Two qubits with XX coupling, and two modes with transverse and anisotropic coupling

With Pauli matrices X, Y, Z and untruncated oscillators a and b, in units of a's quantum,
H = 0.5(Z₁ + Z₂) − 0.25X₁X₂ + a†a + 0.5b†b + 0.4X₂(a + a†) + [(0.6(X₁ − X₂) + 0.3i(Y₁ − Y₂))b† + h.c.].
Bound the ground energy E from below, by sums of squares and by constraints on the ground state's moments.

Bounds are rounded outwards (lower ones down, upper ones up). Gaps and percentages come from the printed numbers, unless stated otherwise.

H is real and commutes with Z₁Z₂(−1)^(a†a + b†b). A Ritz state with up to 25 quanta gives E ≤ −2.94643467, which is S ≈ 1.92 below the uncoupled level at −1.031. Dropping the squares A†A with A = 0.4X₂ + a and 0.5A†A with A = 1.2(X₁ − X₂) + 0.6i(Y₁ − Y₂) + b leaves −1.96 + 1.22(Z₁ + Z₂) + 1.19X₁X₂ + 0.36Y₁Y₂, so E ≥ −4.5374, a gap of 0.83 S.

Any other squares A†A may be dropped too, if what remains acts on the qubits alone. Letting A combine a, a†, b, b† and qubit operators of the same symmetry gives −3.1521, closing 87% of that gap. Further terms in A, the best pair first, with the runners-up in brackets:
Z₂b and Z₂b†: −3.0201, 95% closed (in their place, the pair with Z₁b would reach about −3.0231 and that with X₁X₂b −3.0943).
iX₁Y₂b and iX₁Y₂b†: −2.9846, 98% closed (in their place, the pair with X₁X₂b would reach about −2.9872 and that with Z₁b −3.0117).
Z₁Z₂b and Z₁Z₂b†: −2.9568, 99% closed (in their place, the pair with Y₁Y₂b would reach about −2.9568 and that with Z₁b −2.9609).

Pruned and rounded, such a certificate is H = R + Σ Qᵢⱼvᵢ†vⱼ, with Q positive semidefinite and given by its lower triangle:
v = (X₁, iY₁, X₂, iY₂, X₁Z₂, iY₁Z₂, Z₁X₂, a, b, b†),
Q = [0.737; −0.21, 0.328; −0.737, 0.213, 0.899; 0.203, −0.166, −0.205, 0.324; 0.036, −0.066, −0.038, 0.225, 0.181; −0.027, 0.008, 0.027, −0.008, −0.002, 0.002; −0.036, 0.227, 0.038, −0.067, −0.021, 0.002, 0.182; 0, 0, 0.4, 0, 0, 0, 0, 1; 0.31, 0.085, −0.308, −0.088, −0.11, −0.011, 0.111, 0, 0.291; 0.29, −0.215, −0.292, 0.212, 0.11, −0.011, −0.111, 0, 0, 0.209].
Expanding reproduces H's terms with oscillators, here up to adjoints:
X₂a: 0.4
X₁b: 0.31 + 0.29 = 0.6
iY₁b: −0.085 − 0.215 = −0.3
X₂b: −0.308 − 0.292 = −0.6
iY₂b: 0.088 + 0.212 = 0.3
a†a: 1
b†b: 0.291 + 0.209 = 0.5
X₁Z₂b: −0.11 + 0.11 = 0
iY₁Z₂b: 0.011 − 0.011 = 0
Z₁X₂b: 0.111 − 0.111 = 0
What remains is R = −2.862 + 0.002Z₂ + 0.32(X₁X₂ + Y₁Y₂ − Z₁Z₂), whose lowest eigenvalue gives E ≥ −3.184. This short version closes 85% of the first gap.

Allowing every A that is linear in the oscillators is the same as minimizing ⟨H⟩ over moments of degree 2 with all ⟨A†A⟩ ≥ 0, and gives −2.9537. An eigenstate also has ⟨[H, O]⟩ = 0, which that optimum violates. Of the most violated cases, these four gain most, with shares from unrounded bounds:
[H, X₁Z₂b] = −0.6Z₂ + 0.3(X₁X₂ + Z₁Z₂) + 0.6iX₁Y₂ + 0.5iY₂b − 0.5X₁Z₂b + iY₁Z₂b − 0.8i(X₁Y₂ab + X₁Y₂a†b) − 0.6(X₁X₂b² − X₁X₂b†b + Z₁Z₂b² − Z₁Z₂b†b) + 1.2i(X₁Y₂b² + X₁Y₂b†b) has the mean −0.054. Imposed alone, it closes 1.6% of what is left.
[H, Z₁X₂b] = 0.6Z₁ − 0.3(X₁X₂ + Z₁Z₂) − 0.6iY₁X₂ + 0.5iY₁b − 0.5Z₁X₂b + iZ₁Y₂b + 0.6(X₁X₂b² − X₁X₂b†b + Z₁Z₂b² − Z₁Z₂b†b) − 1.2i(Y₁X₂b² + Y₁X₂b†b) has the mean 0.041. Imposed alone, it closes 1.0% of what is left.
[H, X₂b] = 0.6 − 0.3Z₂ − 0.6X₁X₂ − 0.3iY₁X₂ − 0.5X₂b + iY₂b + 0.6(Z₂b² − Z₂b†b) has the mean −0.014. Imposed alone, it closes under 1% of what is left.
[H, X₁Z₂a] = −0.4iX₁Y₂ + 0.5iY₂a − X₁Z₂a + iY₁Z₂a − 0.8i(X₁Y₂a² + X₁Y₂a†a) − 0.6(X₁X₂ab − X₁X₂b†a + Z₁Z₂ab − Z₁Z₂b†a) + 1.2i(X₁Y₂ab + X₁Y₂b†a) has the mean 0.014. Imposed alone, it closes under 1% of what is left.
A ground state has ⟨O†[H, O]⟩ ≥ 0 as well, since O cannot lower its energy. The cases that limit the fourth moments are
O = a²: ⟨0.8X₂a†²a + 2a†²a²⟩ ≤ 0.
O = ab: ⟨0.6(X₁a†b†a − X₂a†b†a) + 0.3i(Y₁a†b†a − Y₂a†b†a) + 0.4X₂a†b†b + 1.5a†b†ab⟩ ≤ 0.
O = b²: ⟨1.2(X₁b†²b − X₂b†²b) + 0.6i(Y₁b†²b − Y₂b†²b) + b†²b²⟩ ≤ 0.

In the table O runs over the products whose commutator fits the degree, and ⟨Oᵢ†[H, Oⱼ]⟩ is a positive matrix.
constraints | moments | lower bound | gap/S | time
degree 2: squares | 65 | −2.9537 | 0.0038 | 10 ms
and [H, O] | 65 | −2.9516 | 0.0027 | 20 ms
and O†[H, O] | 65 | −2.9515 | 0.0026 | 30 ms
degree 4: squares alone | 291 | −2.9537 | 0.0038 | 0.2 s
and O†[H, O] for O = a², ab, b² | 291 | −2.9532 | 0.0035 | 0.1 s
and [H, O] | 291 | −2.9486 | 0.0011 | 0.2 s
and O†[H, O] | 291 | −2.94643564 | 5.1e-7 | 0.7 s
Squares of degree 4 alone gain nothing, as their quartic terms cannot cancel. The solver's residuals are bounded with the ground state's ‖aᵏψ‖ ≤ 0.4ᵏ and ‖bᵏψ‖ ≤ 3.6ᵏ, which follow from taking those powers for O. Maximizing ⟨H⟩ under the last row's constraints gives E ≤ −2.94613 with no trial state.

With ⟨H⟩ held below the Ritz bound, the sixth row encloses these moments of the equal mixture of ground states:
moment | first row's optimum (uncertified) | proved
⟨Z₁⟩ | −0.232 | [−0.231, −0.223]
⟨Z₂⟩ | −0.209 | [−0.208, −0.200]
⟨X₁X₂⟩ | −0.926 | [−0.929, −0.922]
⟨X₂a⟩ | −0.377 | [−0.380, −0.376]
⟨X₁b⟩ | −2.222 | [−2.25, −2.21]
⟨iY₁b⟩ | 0.096 | [0.086, 0.094]
⟨X₂b⟩ | 2.237 | [2.22, 2.26]
⟨iY₂b⟩ | −0.085 | [−0.083, −0.076]
⟨a²⟩ | 0.151 | [0.150, 0.152]